Energy bounds for the spin-1 XX chain with copper-mean bonds

An infinite chain has spins Sₙ of length 1 (ħ = 1). A bond of type A adds SˣₙSˣₙ₊₁ + SʸₙSʸₙ₊₁ to H, and one of type B adds 0.75 (SˣₙSˣₙ₊₁ + SʸₙSʸₙ₊₁). The letters are those of the infinite word that A → ABB, B → A generates. Bound the ground-state energy per site, e.

Bounds are rounded outwards (lower ones down, upper ones up). Gaps come from the printed bounds.

The word begins ABBAAABBABBABBAAABBAAABB. The letter counts transform by [[1, 1], [2, 0]], with leading eigenvalue 2, so A and B have frequencies 1/2 and 1/2. Counting longer words in the substituted ones gives theirs likewise. Share each term equally among the windows of three spins that hold it. H is the sum of the windows' operators, so e is at least the mean of their lowest levels.

bonds | frequency | operator | lowest level
AA | 1/4 | 0.5 (Sˣ₁Sˣ₂ + Sʸ₁Sʸ₂) + 0.5 (Sˣ₂Sˣ₃ + Sʸ₂Sʸ₃) | −√6/2 ≈ −1.2247
AB | 1/4 | 0.5 (Sˣ₁Sˣ₂ + Sʸ₁Sʸ₂) + 0.375 (Sˣ₂Sˣ₃ + Sʸ₂Sʸ₃) | −1.0729
BA | 1/4 | 0.375 (Sˣ₁Sˣ₂ + Sʸ₁Sʸ₂) + 0.5 (Sˣ₂Sˣ₃ + Sʸ₂Sʸ₃) | −1.0729
BB | 1/4 | 0.375 (Sˣ₁Sˣ₂ + Sʸ₁Sʸ₂) + 0.375 (Sˣ₂Sˣ₃ + Sʸ₂Sʸ₃) | −3√6/8 ≈ −0.9186

So e ≥ −1.0723.

On four spins equal shares give −1.0436. Shares may depend on the word, if they still add up along the chain. These optimized and rounded ones do better:

bonds | frequency | operator | lowest level
AAA | 1/8 | 0.3 (Sˣ₁Sˣ₂ + Sʸ₁Sʸ₂) + 0.4 (Sˣ₂Sˣ₃ + Sʸ₂Sʸ₃) + 0.3 (Sˣ₃Sˣ₄ + Sʸ₃Sʸ₄) | −1.1816
AAB | 1/8 | 0.3 (Sˣ₁Sˣ₂ + Sʸ₁Sʸ₂) + 0.5 (Sˣ₂Sˣ₃ + Sʸ₂Sʸ₃) + 0.35 (Sˣ₃Sˣ₄ + Sʸ₃Sʸ₄) | −1.3553
ABB | 1/4 | 0.2 (Sˣ₁Sˣ₂ + Sʸ₁Sʸ₂) + 0.3 (Sˣ₂Sˣ₃ + Sʸ₂Sʸ₃) + 0.15 (Sˣ₃Sˣ₄ + Sʸ₃Sʸ₄) | −0.7652
BAA | 1/8 | 0.3 (Sˣ₁Sˣ₂ + Sʸ₁Sʸ₂) + 0.5 (Sˣ₂Sˣ₃ + Sʸ₂Sʸ₃) + 0.3 (Sˣ₃Sˣ₄ + Sʸ₃Sʸ₄) | −1.2951
BAB | 1/8 | 0.3 (Sˣ₁Sˣ₂ + Sʸ₁Sʸ₂) + 0.6 (Sˣ₂Sˣ₃ + Sʸ₂Sʸ₃) + 0.35 (Sˣ₃Sˣ₄ + Sʸ₃Sʸ₄) | −1.4708
BBA | 1/4 | 0.1 (Sˣ₁Sˣ₂ + Sʸ₁Sʸ₂) + 0.3 (Sˣ₂Sˣ₃ + Sʸ₂Sʸ₃) + 0.2 (Sˣ₃Sˣ₄ + Sʸ₃Sʸ₄) | −0.7065

So e ≥ −1.0308.

On five spins equal shares give −1.0250. These optimized and rounded ones do better:

bonds | frequency | operator | lowest level
AAAB | 1/8 | 0.1 (Sˣ₁Sˣ₂ + Sʸ₁Sʸ₂) + 0.3 (Sˣ₂Sˣ₃ + Sʸ₂Sʸ₃) + 0.4 (Sˣ₃Sˣ₄ + Sʸ₃Sʸ₄) + 0.15 (Sˣ₄Sˣ₅ + Sʸ₄Sʸ₅) | −1.0971
AABB | 1/8 | 0.2 (Sˣ₁Sˣ₂ + Sʸ₁Sʸ₂) + 0.5 (Sˣ₂Sˣ₃ + Sʸ₂Sʸ₃) + 0.5 (Sˣ₃Sˣ₄ + Sʸ₃Sʸ₄) + 0.15 (Sˣ₄Sˣ₅ + Sʸ₄Sʸ₅) | −1.5582
ABBA | 1/4 | 0 | 0
BAAA | 1/8 | 0.2 (Sˣ₁Sˣ₂ + Sʸ₁Sʸ₂) + 0.4 (Sˣ₂Sˣ₃ + Sʸ₂Sʸ₃) + 0.3 (Sˣ₃Sˣ₄ + Sʸ₃Sʸ₄) + 0.1 (Sˣ₄Sˣ₅ + Sʸ₄Sʸ₅) | −1.1548
BABB | 1/8 | 0.2 (Sˣ₁Sˣ₂ + Sʸ₁Sʸ₂) + 0.5 (Sˣ₂Sˣ₃ + Sʸ₂Sʸ₃) + 0.5 (Sˣ₃Sˣ₄ + Sʸ₃Sʸ₄) + 0.15 (Sˣ₄Sˣ₅ + Sʸ₄Sʸ₅) | −1.5582
BBAA | 1/8 | 0.1 (Sˣ₁Sˣ₂ + Sʸ₁Sʸ₂) + 0.4 (Sˣ₂Sˣ₃ + Sʸ₂Sʸ₃) + 0.5 (Sˣ₃Sˣ₄ + Sʸ₃Sʸ₄) + 0.2 (Sˣ₄Sˣ₅ + Sʸ₄Sʸ₅) | −1.3857
BBAB | 1/8 | 0.1 (Sˣ₁Sˣ₂ + Sʸ₁Sʸ₂) + 0.4 (Sˣ₂Sˣ₃ + Sʸ₂Sʸ₃) + 0.5 (Sˣ₃Sˣ₄ + Sʸ₃Sʸ₄) + 0.15 (Sˣ₄Sˣ₅ + Sʸ₄Sʸ₅) | −1.3291

So e ≥ −1.0104.

From above, cut the chain into blocks in symmetrized ground states, so that cut bonds average to zero. For example, open blocks have ground energies −1.414 for A, −1.061 for B, −3.575 for AAA, −3.263 for AAB, −2.998 for ABB and −2.954 for BAB. Optimized cuts give e ≤ −0.618 for blocks of up to 2 spins, −0.796 for 4, −0.855 for 6, −0.886 for 8 and −0.906 for 10. With up to six, the main blocks are BAAAB (56% of the spins), ABBA (31%) and AAA (12%). After 10 substitutions A and B become blocks of 1365 and 683 spins that tile the chain with the frequencies of A and B. On them, matrix-product states of bond dimension 16 have energies of at most −1333.83 and −666.98, so the mean energy over the mean length gives e ≤ −0.976.

In the optimized lower bounds below, each window may pass to the next any operator on their common spins, which can beat the shares printed above. A gap is the distance to −0.976, as a fraction of |e| ≈ 0.976.

spins | words | equal shares | gap | optimized | gap | time
3 | 4 | −1.0723 | 9.9% | −1.064 | 9.0% | 0.3 s
4 | 6 | −1.0436 | 6.9% | −1.027 | 5.2% | 1 s
5 | 7 | −1.0250 | 5.0% | −1.008 | 3.3% | 12 s

Hence −1.008 ≤ e ≤ −0.976. The lower bound comes from the optimized windows of five spins in this table, by a separate certificate that is not printed.